A one-dimensional mixture of four Bose gases and one Fermi gas with contact repulsion

Spinless particles fill an infinite line, with ħ = 1, total density 1 and pair potentials λc δ(x − x′). We bound the ground-state energy per particle, E, at λ = 0.02, 0.2, 0.5 and 10.

Species | Density | Mass | c with A | c with B | c with C | c with D | c with E
A (boson) | 0.1 | 1 | 3 | 1 | 2 | 2 | 0
B (boson) | 0.1 | 1 | 1 | 3 | 2 | 2 | 0
C (boson) | 0.3 | 1 | 2 | 2 | 4 | 1 | 2
D (boson) | 0.4 | 1 | 2 | 2 | 1 | 2 | 1
E (fermion) | 0.1 | 1 | 0 | 0 | 2 | 1 | –

Bounds on E and e(γ) are rounded outwards (lower ones down, upper ones up). Gaps come from the printed numbers.

A Lieb–Liniger gas of density n, inverse mass μ and coupling g has the energy density μn³e(γ)/2, with γ = g/(μn). Here e rises from γ at weak coupling to π²/3, and is enclosed from its integral equation, at the unrounded γ. The lowest state of any symmetry is bosonic, so this is a lower bound for any set of species that share μ and g. Split H into such pieces, where the μ's of those that hold a species add to at most its 1/mass, and the g's of those that hold a pair to at most its λc. The pieces' energies add to a lower bound. Like fermions never meet, so their coupling counts as ∞.

λ | Piece | n | μ | g | γ | e(γ) ≥ | Energy
0.02 | ABCD | 0.9 | 0.45 | 0.02 | 0.0494 | 0.044883 | 0.007362
0.02 | AC | 0.4 | 0.22 | 0.02 | 0.227 | 0.18462 | 0.001300
0.02 | AD | 0.5 | 0.29 | 0.01 | 0.0690 | 0.061587 | 0.001116
0.02 | BC | 0.4 | 0.24 | 0.02 | 0.208 | 0.17077 | 0.001312
0.02 | BD | 0.5 | 0.26 | 0.00995 | 0.0765 | 0.067931 | 0.001104
0.02 | CE | 0.4 | 0.09 | 0.02 | 0.556 | 0.39957 | 0.001151
0.02 | A | 0.1 | 0.04 | 0.01 | 2.50 | 1.2117 | 0.000024
0.02 | B | 0.1 | 0.05 | 0.01005 | 2.01 | 1.0537 | 0.000026
0.02 | E | 0.1 | 0.91 | ∞ | ∞ | 3.2898 | 0.001497
So E ≥ 0.01489. Unused coupling: AD 0.01, BD 0.01005, CE 0.02, DD 0.00005, DE 0.02.
0.2 | ABCD | 0.9 | 0.44 | 0.2 | 0.505 | 0.3690 | 0.05918
0.2 | AC | 0.4 | 0.19 | 0.2 | 2.63 | 1.250 | 0.00760
0.2 | AD | 0.5 | 0.29 | 0.1 | 0.690 | 0.4769 | 0.00864
0.2 | BC | 0.4 | 0.19 | 0.2 | 2.63 | 1.250 | 0.00760
0.2 | BD | 0.5 | 0.27 | 0.096 | 0.711 | 0.4889 | 0.00825
0.2 | CE | 0.4 | 0.18 | 0.2 | 2.78 | 1.292 | 0.00744
0.2 | A | 0.1 | 0.08 | 0.1 | 12.5 | 2.461 | 0.00010
0.2 | B | 0.1 | 0.1 | 0.104 | 10.4 | 2.338 | 0.00012
0.2 | E | 0.1 | 0.82 | ∞ | ∞ | 3.289 | 0.00135
So E ≥ 0.1002. Unused coupling: AD 0.1, BD 0.104, CE 0.2, DD 0.004, DE 0.2.
0.5 | ABCD | 0.9 | 0.5 | 0.5 | 1.11 | 0.6923 | 0.1262
0.5 | AC | 0.4 | 0.17 | 0.5 | 7.35 | 2.081 | 0.0113
0.5 | AD | 0.5 | 0.25 | 0.26 | 2.08 | 1.077 | 0.0168
0.5 | BC | 0.4 | 0.17 | 0.5 | 7.35 | 2.081 | 0.0113
0.5 | BD | 0.5 | 0.25 | 0.24 | 1.92 | 1.022 | 0.0160
0.5 | CE | 0.4 | 0.16 | 0.5 | 7.81 | 2.128 | 0.0109
0.5 | A | 0.1 | 0.08 | 0.24 | 30.0 | 2.893 | 0.0001
0.5 | B | 0.1 | 0.08 | 0.26 | 32.5 | 2.920 | 0.0001
0.5 | E | 0.1 | 0.84 | ∞ | ∞ | 3.289 | 0.0014
So E ≥ 0.194. Unused coupling: AD 0.24, BD 0.26, CE 0.5, DE 0.5.
10 | ABCD | 0.9 | 1 | 10 | 11.1 | 2.383 | 0.8686
10 | E | 0.1 | 1 | ∞ | ∞ | 3.289 | 0.0016
So E ≥ 0.870. Unused coupling: AA 20, AC 10, AD 10, BB 20, BC 10, BD 10, CC 30, CE 20, DD 10, DE 10.

From above, a group of species shares one Lieb–Liniger wavefunction, with μ averaged over its particles and g over its pairs. Groups that overlap are independent, and add the mean field λc n n′ for each two of their species. Separate domains divide the line; n is then the density inside one, and its energy is weighted by its share.

λ | Group | Domain (share) | n | μ | g | γ | e(γ) ≤ | Energy
0.02 | ABD | 1 (1) | 0.6 | 1 | 0.04 | 0.0667 | 0.05966 | 0.006443
0.02 | C | 1 (1) | 0.3 | 1 | 0.08 | 0.267 | 0.2129 | 0.002874
0.02 | E | 1 (1) | 0.1 | 1 | ∞ | ∞ | 3.290 | 0.001645
Mean field adds 0.006800, so E ≤ 0.01777.
0.2 | A | 1 (0.32) | 5/16 | 1 | 0.6 | 1.92 | 1.023 | 0.00500
0.2 | B | 1 (0.32) | 5/16 | 1 | 0.6 | 1.92 | 1.023 | 0.00500
0.2 | E | 1 (0.32) | 5/16 | 1 | ∞ | ∞ | 3.290 | 0.01606
0.2 | C | 2 (0.68) | 15/34 | 1 | 0.8 | 1.81 | 0.9837 | 0.02872
0.2 | D | 2 (0.68) | 10/17 | 1 | 0.4 | 0.680 | 0.4716 | 0.03264
Mean field adds 0.04154, so E ≤ 0.1290.
0.5 | A | 1 (0.28) | 5/14 | 1 | 1.5 | 4.20 | 1.625 | 0.0104
0.5 | B | 1 (0.28) | 5/14 | 1 | 1.5 | 4.20 | 1.625 | 0.0104
0.5 | E | 1 (0.28) | 5/14 | 1 | ∞ | ∞ | 3.290 | 0.0210
0.5 | C | 2 (0.72) | 5/12 | 1 | 2 | 4.80 | 1.736 | 0.0452
0.5 | D | 2 (0.72) | 5/9 | 1 | 1 | 1.80 | 0.9788 | 0.0604
Mean field adds 0.1012, so E ≤ 0.249.
10 | AB | 1 (0.23) | 20/23 | 1 | 20 | 23.0 | 2.789 | 0.2109
10 | E | 1 (0.23) | 10/23 | 1 | ∞ | ∞ | 3.290 | 0.0311
10 | CD | 2 (0.77) | 10/11 | 1 | 920/49 | 20.7 | 2.740 | 0.7926
So E ≤ 1.035.

Method | λ = 0.02 | λ = 0.2 | λ = 0.5 | λ = 10
E ≥, pieces of one species (0.04 s per λ) | 0.00773 | 0.0410 | 0.070 | 0.145
E ≥, pieces of up to two species (0.2 s) | 0.01241 | 0.0776 | 0.143 | 0.449
E ≥, pieces of up to three species (0.2 s) | 0.01446 | 0.0953 | 0.181 | 0.643
E ≥, pieces of up to four species (0.3 s) | 0.01489 | 0.1002 | 0.194 | 0.870
E ≥, pieces of up to five species (0.2 s) | 0.01489 | 0.1002 | 0.194 | 0.870
E ≤, all independent | 0.01794 | 0.1431 | 0.326 | 5.246
E ≤, one group | 1.64494 | 1.6450 | 1.645 | 1.645
E ≤, all apart | 0.04516 | 0.2467 | 0.462 | 1.444
E ≤, best grouping | 0.01777 | 0.1290 | 0.249 | 1.035
best gap/upper bound | 16% | 22% | 22% | 16%